Jaynes–Cummings–Hubbard model on the chain with third neighbours at filling 1/2

Each site of the infinite chain with third neighbours (short bonds join i to i + 1, and long bonds i to i + 3) holds any number of photons a, and one two-level atom with lowering operator σ, so that n = a†a + σ†σ counts excitations. A site has 2 short bonds and 2 long bonds.
H = −Σ_short K_ij − ¼ Σ_long K_ij + Σ u_i, with K_ij = a_i†a_j + h.c. and u = −8(a†σ + σ†a).
Bound e, the lowest energy per site at mean density ⟨n⟩ = 1/2.

Bounds and percentage ranges are rounded outwards (lower ends down, upper ends up), and the tail's coefficients down. Gaps and other percentages come from the printed numbers.

Anderson's bound writes H as a sum of overlapping cluster Hamiltonians h, each at least its lowest level. A chemical potential handles the density: replacing u by v = u + 8.3n shifts e by 4.15. Each h conserves N = Σ n, so small N can be diagonalized (levels at or near the minimum are rounded down, to certified floors). For the tail of large N, h is bounded by a sum of one-site floors, since ±K_ij ≤ n_i + n_j, and a tangent to the lower polariton, −8√n, gives u ≥ −9/2 − (32/9)n.
A short bond has h = −K₁₂ + 0.4(v₁ + v₂). On |σ, σ⟩, |a, σ⟩, |a, a⟩, |aσ, 0⟩, |a², 0⟩ (symmetrized) it is [6.64, −3.2√2, 0, 0, 0; −3.2√2, 6.64, −3.2√2, −1, 0; 0, −3.2√2, 6.64, 0, −2; 0, −1, 0, 6.64, −3.2√2; 0, 0, −2, −3.2√2, 6.64]. For N = 0…3 the lowest levels are 0, −0.4189, −0.386, 0.412. For whole n the floor is (202/225)n − 1.8 ≥ 0.89n − 1.8 on each end, so h ≥ 0.89N − 3.6, which is at least −0.04 from N = 4 on.
A long bond has 1/4 times the h of a short bond.
So e ≥ −4.15 − 0.4189 − 0.1048 ≥ −4.674.

For the star of bonds around a site, let h be 0.49u + 4.26n at the centre, plus the mean of 0.38u + 3.28n − K over its 2 short neighbours, plus the mean of 0.13u + 1.12n − 0.25K over its 2 long neighbours. For N = 0…5 the lowest levels are 0, −0.183, −0.2268, −0.216, −0.161, 0.001, and none is below 0.262 from there to N = 21. For whole n the floor is 1.2677n − 2.205 ≥ 0.2n − 2.205 on the centre, (209/450)n − 0.855 ≥ 0.2n − 0.855 on each of 2 tips and 0.20388n − 0.2925 ≥ 0.2n − 0.2925 on each of 2 tips, so h ≥ 0.2N − 4.5, which is at least −0.1 from N = 22 on. The stars add up to H with u replaced by u + 8.66n, so e ≥ −4.33 − 0.2268 ≥ −4.557.

Trial states bound e from above. The best Gutzwiller product of one-site states that was found has probabilities P(0), P(1), … ≈ 0.529, 0.443, 0.027, 0.001, <0.001, … with |⟨a⟩| = 0.50 and |⟨σ⟩| = 0.38. From its unrounded amplitudes, on-site energy −3.8368 and hopping −0.6375 give e ≤ −4.474. Products of clusters of 2 sites, holding 1/2 of the short bonds, give −4.484. Matrix-product states of bond dimension 2, 4, 8 and 12 give −4.506, −4.510, −4.511 and −4.511.

In the table, a cluster's bonds first have equal weights within a class, each with its share of its ends. Then each u, n and bond gets its own weight. The chemical potential is optimized for every entry. Sectors up to the listed N are certified one by one, on symmetric states, which hold the lowest level by Perron–Frobenius. An asterisk means that the tail's floor is reached, so a higher N could do better. Gaps from the reweighted bounds to −4.511 are relative to T = 0.645, the size of the hopping energy in the matrix-product state.
clusters | sites | N ≤ | states in the largest sector | e ≥ (equal) | e ≥ (reweighted) | gap | seconds
bonds | 2, 2 | 18 | 37 | −4.674 | −4.674 | 25% | 0.2
pairs of adjacent bonds of one class | 3, 3 | 7 | 106 | −4.575 | −4.575 | 9.9% | 0.4
4-rings | 4, 4 | 8 | 712 | −4.575 | −4.570 | 9.1% | 0.9
4 consecutive sites | 4 | 8 | 712 | −4.571 | −4.570 | 9.1% | 0.6
stars | 5 | 21 | 71896 | −5.076* | −4.549* | 5.9% | 44
5 consecutive sites | 5 | 12 | 14378 | −4.542 | −4.541 | 4.7% | 3
6 consecutive sites | 6 | 15 | 211546 | −4.542 | −4.540* | 4.5% | 90

For the 6 consecutive sites, leaving the weights of n, of u or of the bonds unoptimized gives −4.542, −4.542 or −4.542. With all weights free, also making equivalent sites agree on every P(n) up to n = 4 adds nothing visible. Thus −4.540 ≤ e ≤ −4.511, and the Gutzwiller bound is too high by 5.7% to 11% of T.

With the hopping scaled by s, using reweighted 4 consecutive sites:
s | e ≥ | Gutzwiller e ≤
1/4 | −4.120 | −4.087
1/2 | −4.256 | −4.194
3/4 | −4.407 | −4.324
5/4 | −4.745 | −4.641
3/2 | −4.929 | −4.823
2 | −5.323 | −5.219
As e is concave in s, the true hopping energy at s = 1 is at least (−5.323 + 4.511)/1 = −0.812 and at most (−4.511 + 4.12)/0.75 < −0.521.